Four protons in the 0h9/2 shell with a schematic force: bounds on the lowest I = 4 level

Four protons occupy one j = 9/2 orbit, a finite basis of 10 states. In MeV,
H = 2 n₀ + 2 n₂ − 2 n₄ − 2 n₆ − n₈,
where n_J counts the pairs of angular momentum J = 0, 2, …, 8. Bound E, the lowest of the three levels with total spin I = 4.

Bounds are rounded outwards (lower ones down, upper ones up). Gaps and percentages come from the printed numbers.

⟨H⟩ depends only on the mean n_J ≥ 0, so minimizing it under any conditions that every state obeys bounds E from below. There are 4·3/2 = 6 pairs, so E ≥ 6·(−2) = −12. Written as a sum over pairs, I² fixes X = 6 n₂ + 20 n₄ + 42 n₆ + 72 n₈ at I(I + 1) + 4·2·j(j + 1) = 20 + 198 = 218. These sum rules still give −12.00, at n₄ = 17/11 and n₆ = 49/11.

The square of the rank-k multipole operator (k = 2, …, 9) can't be negative. Recoupled into pairs, it is G_k = 4 + 2 Σ R_k(J) n_J ≥ 0, with R_k(J) = −10{9/2 9/2 J; 9/2 9/2 k} (a 6j symbol). With v particles unpaired (the seniority), the quasi-spin Casimir gives n₀ = (4 − v)(8 − v)/20. The levels divide into 1 with v = 2 and 2 with v = 4, so n₀ ≤ 3/5.

Of these 9 inequalities the minimum violates one. Each step imposes the violated one that raises the bound most. Bounds come from the unrounded minima.
1. G₂ = 4 + (66 n₀ + 43 n₂ + n₄ − 32 n₆ − 12 n₈)/33 is −3/11 there. Imposing G₂ ≥ 0 gives E ≥ −11.87, at n₄ ≈ 1.73, n₆ = 227/55 and n₈ = 9/65.
Now all 9 hold. The linear program's multipliers give a certificate, in which no term after the first is negative in this sector. Using Σ n_J = 6,
H = −771/65 + (45/13) n₀ + (239/65) n₂ + (33/65) G₂ + (3/130) (X − 218) ≥ −771/65.
Leaving out one group at a time, the linear program falls to −12.00 without the even-rank G_k, and can spare seniority or the odd-rank G_k.

Trial states in this sector bound E from above. The one of seniority 2, with n_J ≈ 0.60, 0.68, 1.04, 2.40, 1.28, gives E ≤ −5.60. One of greatest G₂, with n_J ≈ 0, 2.06, 1.00, 0.87, 2.07, gives E ≤ −1.68. The best I = 4 vector in 13 determinants (10 ms), with n_J ≈ 0.004, 0.45, 2.23, 2.27, 1.05, gives E ≤ −9.15. The best vector's excess of 2.72 MeV over −11.87 comes from the certificate's terms (multiplier times value in the unrounded state), led by (239/65)·0.447 for n₂ (60%) and (33/65)·2.08 for G₂ (39%).

For O of the form a†a†a† (T1) or a†a†a (T2), the three-body terms of O†O + OO† ≥ 0 cancel, which leaves 22 matrix conditions on the n_J, of size ≤ 5. Step 1 violates six, above all T2 at rank 7/2. That one implies 40 n₀ + 27 n₂ + 6 n₄ − 6 n₆ + 4 n₈ ≥ 0, where step 1 has −14, and this cut alone gives −11.34. With all 22, a minimum (uncertified) has n_J ≈ 0.01, 0.11, 2.47, 2.58, 0.83.
conditions | E ≥ | gap | time
sum rules | −12.00 | 109% | <1 ms
linear program | −11.87 | 104% | <1 ms
+ T1 | −10.97 | 69% | 20 ms
+ T2 | −10.69 | 59% | 30 ms
Gaps to the upper bound are shares of the 2.62 MeV of binding below −6.53, the mean energy of all states. So −10.69 ≤ E ≤ −9.15 MeV, with the lower bound from the T2 row, whose own certificate isn't printed.

Adding ⟨H⟩ ≤ −9.15 and extremizing each n_J encloses its mean in the true lowest state.
J | linear program | + T1, T2
0 | 0.00 to 0.60 | 0.00 to 0.35
2 | 0.00 to 0.68 | 0.00 to 0.57
4 | 0.22 to 3.76 | 1.06 to 3.24
6 | 0.20 to 5.07 | 0.81 to 3.91
8 | 0.00 to 1.90 | 0.41 to 1.65